Relaxation rate of a birth–death process with cooperative self-activation

A count n = 0, 1, 2, … rises by one at rate b(n) = 3 + 12n²/(n² + 16) (inflow + cooperative self-activation) and falls by one at rate d(n) = 2n (decay). Bound the generator's gap Δ, with no cut-off on n.

Bounds are rounded outwards (lower ones down, upper ones up), and the constant B in Hardy's inequality is rounded up. Percentages come from the printed bounds.

For any observable f, the differences f(n+1) − f(n) decay under a tridiagonal matrix whose row n is −d(n), a(n) = b(n) + d(n+1), −b(n+1). Constants drop out, so its lowest level is Δ. A positive trial vector with successive ratios v(n) gives Chen's Barta-type bound Δ ≥ inf κ(n), κ = a(n) − d(n)/v(n−1) − b(n+1)v(n).
With v = 1, κ = (2n⁴ + 4n³ + 66n² − 320n + 352)/[(n² + 2n + 17)(n² + 16)], and runs 22/17, 26/85, 0.08, 0.32, 28/41, 1.01, …. Its least value is at n = 2, so Δ ≥ 2/25.

From π(n+1)/π(n) = b(n)/d(n+1), the equilibrium π runs 0.096, 0.144, 0.134, 0.120, 0.110, 0.099, 0.085, 0.069, 0.052, 0.036, 0.024, 0.014, 0.0081, 0.0043, 0.0021, …, with median 4. Hardy's inequality gives Δ ≥ 1/(4B), where B is the largest product of a tail's probability and the resistance Σ1/(πb) between it and the median. From the unrounded π, the largest on each side are 0.240 × 4.39 for n ≤ 1 and 0.211 × 3.03 for n ≥ 7. So Δ ≥ 1/(4 × 1.06) ≥ 0.235.

To force κ ≥ x, take p(n) = b(n+1)v(n) from the pivots p(n) = a(n) − x − b(n)d(n)/p(n−1):
n | b | d | a | p at x = 0.81, rounded down | at 0.82, up
0 | 3 | 0 | 5 | 4.19 | 4.18
1 | 63/17 | 2 | 131/17 | 5.126 | 5.113
2 | 5.4 | 4 | 11.4 | 6.376 | 6.356
3 | 7.32 | 6 | 15.32 | 7.621 | 7.59
4 | 9 | 8 | 19 | 8.742 | 8.694
5 | 423/41 | 10 | 915/41 | 9.705 | 9.631
6 | 147/13 | 12 | 329/13 | 10.51 | 10.4
7 | 783/65 | 14 | 1823/65 | 11.18 | 11.02
8 | 12.6 | 16 | 30.6 | 11.75 | 11.49
9 | 1263/97 | 18 | 3203/97 | 12.26 | 11.81
10 | 387/29 | 20 | 1025/29 | 12.76 | 11.93
11 | 1863/137 | 22 | 5151/137 | 13.34 | 11.71
12 | 13.8 | 24 | 39.8 | 14.16 | 10.7
13 | 2583/185 | 26 | 7763/185 | – | 7.216
14 | 747/53 | 28 | 2337/53 | – | −11.41
As p(12) ≥ b(13), continue with v = 1. Then κ(13 + j) − 0.81 ≥ (119j⁴ + 6426j³ + 133875j² + 1233948j + 4148780)/[100(j² + 26j + 185)(j² + 28j + 212)] ≥ 0, so Δ ≥ 0.81. The pivot −11.41 shows that a finite block has a level at or below 0.82, so Δ ≤ 0.82.

The same two tests, with x optimized:
pivots kept | tail v | Δ ≥ | Δ ≤ | width over the best upper bound | seconds
3 | 1 | 0.319 | 2.43 | 259% | 0.2
6 | 1 | 0.557 | 1.29 | 90% | 0.2
9 | 1 | 0.765 | 0.945 | 22% | 0.1
13 | 1 | 0.8121 | 0.829 | 2.1% | 0.1
16 | 1 | 0.81444 | 0.8161 | 0.20% | 0.2
19 | 1 | 0.814590 | 0.814691 | 0.012% | 0.2
22 | 1 | 0.814597 | 0.814602 | <0.001% | 0.2

So 0.814597 ≤ Δ ≤ 0.814602, a width of under 0.001% of the upper bound. Hardy reaches 29% of that bound, and v = 1 reaches 9.8%. The test function n has ⟨b⟩/Var n ≈ 8.09/9.16, about 1.08 times that bound (uncertified).